Consistent marginals for the spin-(1, ½) Heisenberg chain with single-ion anisotropy

Each cell n ∈ ℤ has spins aₙ and bₙ of lengths 1 and ½ (ħ = 1), and

H = Σₙ [aₙ·bₙ + bₙ·aₙ₊₁ − 0.5 (aᶻₙ)²].

Bound the ground-state energy per cell, e, by requiring a cluster's density matrix to look translation invariant.

Gaps and percentages come from the printed, rounded numbers, unless stated otherwise.

On the consecutive sites a₁, b₁, a₂, b₂ (written a₁…b₂), sharing each term equally among its copies gives

K = (1/2) (a₁·b₁ + a₂·b₂) + b₁·a₂ − (1/4) [(aᶻ₁)² + (aᶻ₂)²],

whose translates add up to H. The sectors of K begin at −1.825 for total Sᶻ = 0 (10 states), −2.041 for ±1 (8), −1.435 for ±2 (4) and 0.5 for ±3 (1). So e ≥ −2.041 (bounds are verified and rounded outwards). Averaged over translations, the true state has the same reduced density matrix (marginal) on a₁b₁ and a₂b₂, and minimizing ⟨K⟩ under that condition raises the bound to −1.913. To see what matters, each row below requires one more operator to have the same mean on all its copies in the cluster. Each was picked for its gain and simplicity, from up to 13 tried at that step. Any last rows that gained almost nothing are left out.

operator | copies' means in the previous optimal density matrix | e ≥ | part of the full gain so far | lost if only this row is dropped (from unrounded values)
aₙ·bₙ | −0.46, −0.96 | −1.939 | 80% | 10%
aᶻₙbᶻₙ | −0.359, −0.434 | −1.928 | 88% | 13%
(aᶻₙ)² | 0.920, 0.858 | −1.913 | 100% | 12%

The multipliers of these conditions add terms that cancel between translates. Rounded, they give the certificate

K′ = 0.7 a₁·b₁ + 0.3 a₂·b₂ + b₁·a₂ + 0.15 (aᶻ₁)² − 0.65 (aᶻ₂)² + 0.35 aᶻ₁bᶻ₁ − 0.35 aᶻ₂bᶻ₂.

On |1, ½, 0, −½⟩, |1, ½, −1, ½⟩, |1, −½, 1, −½⟩, |1, −½, 0, ½⟩, |0, ½, 1, −½⟩, |0, ½, 0, ½⟩, |0, −½, 1, ½⟩, |−1, ½, 1, ½⟩ the matrix is [[0.675, 0.15√2, 0.5√2, 0, 0, 0, 0, 0], [0.15√2, −0.45, 0, 0.5√2, 0, 0, 0, 0], [0.5√2, 0, −1.5, 0.15√2, 0.35√2, 0, 0, 0], [0, 0.5√2, 0.15√2, −0.375, 0, 0.35√2, 0, 0], [0, 0, 0.35√2, 0, −0.125, 0.15√2, 0, 0], [0, 0, 0, 0.35√2, 0.15√2, 0, 0.5√2, 0], [0, 0, 0, 0, 0, 0.5√2, −1.175, 0.35√2], [0, 0, 0, 0, 0, 0, 0.35√2, −0.55]]. The sectors of K′ begin at −1.865 for total Sᶻ = 0, −1.91302 for ±1, −1.889 for ±2 and 0.5 for ±3. So e ≥ −1.914. The last row's −1.913 uses the multipliers before rounding, in a separate certificate.

On a₁…a₃, equal shares give −1.9221, and equal marginals on a₁b₁a₂ and a₂b₂a₃ give −1.8895.

operator | copies' means in the previous optimal density matrix | e ≥ | part of the full gain so far | lost if only this row is dropped (from unrounded values)
(aᶻₙ)² | 0.912, 0.874, 0.912 | −1.9190 | 10% | 59%
aₙ·bₙ | −0.80, −0.67 | −1.8980 | 74% | 69%
{aₙ·aₙ₊₁, aₙ₊₁·bₙ} (anticommutator) | −1.32, −1.43 | −1.8940 | 86% | 4%
(aᶻₙ)²bᶻₙaᶻₙ₊₁ | −0.377, −0.362 | −1.8917 | 93% | 4%
(aₙ·aₙ₊₁)² | 1.006, 1.001 | −1.8908 | 96% | 0.4%
aᶻₙbᶻₙ(aᶻₙ₊₁)² | −0.364, −0.368 | −1.8907 | 96% | 0.5%

Rounded, the multipliers of these conditions give

K″ = 0.25 a₁·b₁ + 0.75 a₂·b₂ + 0.5 b₁·a₂ + 0.5 b₂·a₃ − 0.05 (aᶻ₁)² − 0.55 (aᶻ₂)² + 0.1 (aᶻ₃)² + 0.05 {a₁·a₂, a₂·b₁} − 0.05 {a₂·a₃, a₃·b₂} − 0.3 (aᶻ₁)²bᶻ₁aᶻ₂ + 0.3 (aᶻ₂)²bᶻ₂aᶻ₃ + 0.25 (a₁·a₂)² − 0.25 (a₂·a₃)² + 0.1 aᶻ₁bᶻ₁(aᶻ₂)² − 0.1 aᶻ₂bᶻ₂(aᶻ₃)².

The lowest sectors of K″ begin at −1.885 for total Sᶻ = 0, −1.881 for ±1 and −1.89125 for ±2. So e ≥ −1.8913. The last row's −1.8907 uses the multipliers before rounding, and the full −1.8895 uses all the conditions, in separate certificates.

Matrix-product states of bond dimension χ give e ≤ −1.8787 (χ = 2), −1.88176 (χ = 4) and −1.88184 (χ = 8 to 32). The best product state found has −1.50000, so the correlation energy is about 0.38184. The table's three lower bounds impose no condition, equal means for the terms of H, and equal marginals. The gap from the third to −1.88184 is given relative to the correlation energy.

best cluster tried of each length | states | no condition | terms of H | marginals | gap | time
a₁b₁a₂ | 18 | −1.954 | −1.954 | −1.954 | 19% | 0.04 s
a₁…b₂ | 36 | −2.041 | −1.930 | −1.913 | 8.2% | 0.07 s
a₁…a₃ | 108 | −1.9221 | −1.898 | −1.8895 | 2.0% | 0.2 s
a₁…b₃ | 216 | −1.976 | −1.895 | −1.8856 | 0.98% | 0.2 s
a₁…a₄ | 648 | −1.910 | −1.8866 | −1.88249 | 0.17% | 1 s

Hence −1.88249 ≤ e ≤ −1.88184. The lower bound comes from the marginals on a₁…a₄, by a separate certificate that is not printed. On a₁…a₄, operators outside H close 86% of the gap left at −1.8866.

uncertified mean | optimum on 4 spins | on 7 | trial state
aₙ·bₙ | −0.736 | −0.723 | −0.722
bₙ·aₙ₊₁ | −0.748 | −0.723 | −0.722
(aᶻₙ)² | 0.857 | 0.875 | 0.876
aᶻₙbᶻₙ | −0.349 | −0.366 | −0.367

The optimum has entropy 1.17 bits on a₁…b₂ but 1.64 on a₁b₁, a drop that no translation-invariant state can have. On a₁…a₄ the drop is 0.18 bits.

With coefficient g on O = (aᶻₙ)², equal marginals within a₁…b₃ and freshly optimized trial states with χ ≤ 16 give:

g | e ≥ | e ≤ | product state | gap | ⟨O⟩ at the optimum | in the trial state
−0.25 | −1.6708 | −1.6651 | −1.2500 | 1.4% | 0.847 | 0.856
−0.5 | −1.8856 | −1.88184 | −1.50000 | 0.98% | 0.871 | 0.876
−0.75 | −2.1057 | −2.1030 | −1.7500 | 0.76% | 0.889 | 0.893
−1 | −2.3298 | −2.3279 | −2.0000 | 0.58% | 0.904 | 0.906
−1.5 | −2.78731 | −2.78635 | −2.50000 | 0.34% | 0.925 | 0.927